Sums of squares for the XZ chain in a field

Each site n ∈ ℤ has a spin ½, with Pauli matrices Xₙ, Yₙ, Zₙ, and

H = Σₙ [−XₙXₙ₊₁ + 0.5 ZₙZₙ₊₁ − Zₙ].

Bound the ground-state energy per site, e, by writing H as a constant plus squares.

Bounds are rounded outwards (lower ones down, upper ones up), but values after ≈ are rounded to the nearest. Gaps come from the printed numbers.

Term by term, e ≥ −2.5. Anticommuting terms do better: (−X₁X₂ − Z₁)² = 2, which leaves 0.5Z₁Z₂, so e ≥ −√2 − 0.5 ≥ −1.915.

A square A†A has a nonnegative mean, and a Pauli string's lies in [−1, 1]. Write ≃ for equality once summed over translates.
A = 12 − 7Z₂ − 10X₁X₂ + 5Z₂Z₃ has A†A = 318 − 168Z₂ − 70Z₃ − 240X₁X₂ + 120Z₂Z₃ ≃ 318 − 238Z₁ − 240X₁X₂ + 120Z₁Z₂.
The summand of H is then ≃ (1/240) A†A − 53/40 − (1/120) Z₁, so e ≥ −53/40 − 1/120 = −4/3 ≈ −1.3333.

A better choice:
B = 10 − 10Z₂ − 4Z₃ + 6iX₁Y₂ − iY₁X₂ + 3Z₁Z₂ − 6X₂X₃ + Z₂Z₃ has B†B = 299 − 60Z₁ − 208Z₂ − 100Z₃ − 120X₁X₂ − 20Y₁Y₂ + 48Z₁Z₂ − 120X₂X₃ + 12Y₂Y₃ + 100Z₂Z₃ + 6Z₁Z₃ + 12X₁X₂Z₃ + 72X₁Z₂X₃ + 2Y₁Y₂Z₃ − 24Z₁Z₂Z₃ ≃ 299 − 368Z₁ − 240X₁X₂ − 8Y₁Y₂ + 148Z₁Z₂ + 6Z₁Z₃ + 12X₁X₂Z₃ + 72X₁Z₂X₃ + 2Y₁Y₂Z₃ − 24Z₁Z₂Z₃.
C = 6 + 5Z₂ + 2Z₃ − 7iX₁Y₂ − 9X₂X₃ − 4iX₂Y₃ − Z₂Z₃ + 4Z₃Z₄ has C†C = 228 + 56Z₂ − 58Z₃ + 16Z₄ − 70X₁X₂ − 124X₂X₃ + 22Y₂Y₃ + 8Z₂Z₃ + 48Z₃Z₄ − 8Z₂Z₄ + 14X₁X₂Z₃ − 126X₁Z₂X₃ − 32X₂X₃Z₄ + 40Z₂Z₃Z₄ ≃ 228 + 14Z₁ − 194X₁X₂ + 22Y₁Y₂ + 56Z₁Z₂ − 8Z₁Z₃ − 18X₁X₂Z₃ − 126X₁Z₂X₃ + 40Z₁Z₂Z₃.
The summand of H is then ≃ 0.00278 B†B + 0.00159 C†C − 1.19374 + 0.00078 Z₁ − 0.02434 X₁X₂ − 0.01274 Y₁Y₂ − 0.00048 Z₁Z₂ − 0.00396 Z₁Z₃ − 0.00474 X₁X₂Z₃ + 0.00018 X₁Z₂X₃ − 0.00556 Y₁Y₂Z₃ + 0.00312 Z₁Z₂Z₃, so e ≥ −1.24964, after subtracting the sizes of the leftover strings.

Matrix-product states of bond dimension χ give e ≤ −1.1977 (χ = 2) and −1.1980 (χ = 4 to 32). From its unrounded means, the best has ⟨B†B⟩ = 2.49 and ⟨C†C⟩ = 9.3. With their weights these contribute 0.0069 + 0.0148 = 0.0217 to its excess of about 0.0516 over −1.24964, and the leftover strings the rest. The best product state found has −1.1667, which puts the correlation energy at about 0.0313. Gaps to −1.1980 below are fractions of that.

A semidefinite program finds the best squares built from all strings, of limited length, in a window of sites, with leftover terms of H bounded by their size:

most factors | most sites spanned | window | strings | e ≥ | gap | time
1 | 1 | 4 | 13 | −1.645 | 14× | 0.02 s
1 | 1 | 12 | 37 | −1.639 | 14× | 0.03 s
2 | 2 | 4 | 40 | −1.216 | 58% | 0.03 s
2 | 2 | 10 | 112 | −1.211 | 42% | 0.1 s
2 | 3 | 6 | 100 | −1.2072 | 29% | 0.1 s
3 | 3 | 4 | 112 | −1.215 | 54% | 0.09 s
3 | 3 | 6 | 208 | −1.2060 | 26% | 0.6 s
2 | 3 | 10 | 184 | −1.2036 | 18% | 0.5 s
3 | 3 | 8 | 304 | −1.2000 | 6.4% | 4 s
3 | 4 | 6 | 397 | −1.2060 | 26% | 2 s

So −1.2000 ≤ e ≤ −1.1980. The lower bound comes from the row (3, 3, 8), by a separate certificate that is not printed. The row (2, 3, 10) falls from −1.2036 to −1.2050 when the squares may not use Xₙ anywhere, −1.2041 without YₙXₙ₊₁, −1.2041 without XₙYₙ₊₁, −1.2041 without ZₙYₙ₊₁, −1.2041 without YₙZₙ₊₁, −1.2040 without YₙYₙ₊₁, −1.2040 without Zₙ and −1.2038 without XₙXₙ₊₁. Other strings, which it uses no more than these, were not tested.

uncertified mean | best row's optimum | trial state
XₙXₙ₊₁ | 0.870 | 0.873
ZₙZₙ₊₁ | −0.115 | −0.094
Zₙ | 0.273 | 0.278
YₙYₙ₊₁ | 0.199 | 0.180
ZₙZₙ₊₂ | 0.084 | 0.091
XₙXₙ₊₁Zₙ₊₂ | 0.298 | 0.298
XₙZₙ₊₁Xₙ₊₂ | 0.317 | 0.322
YₙYₙ₊₁Zₙ₊₂ | 0.136 | 0.112
ZₙZₙ₊₁Zₙ₊₂ | −0.163 | −0.133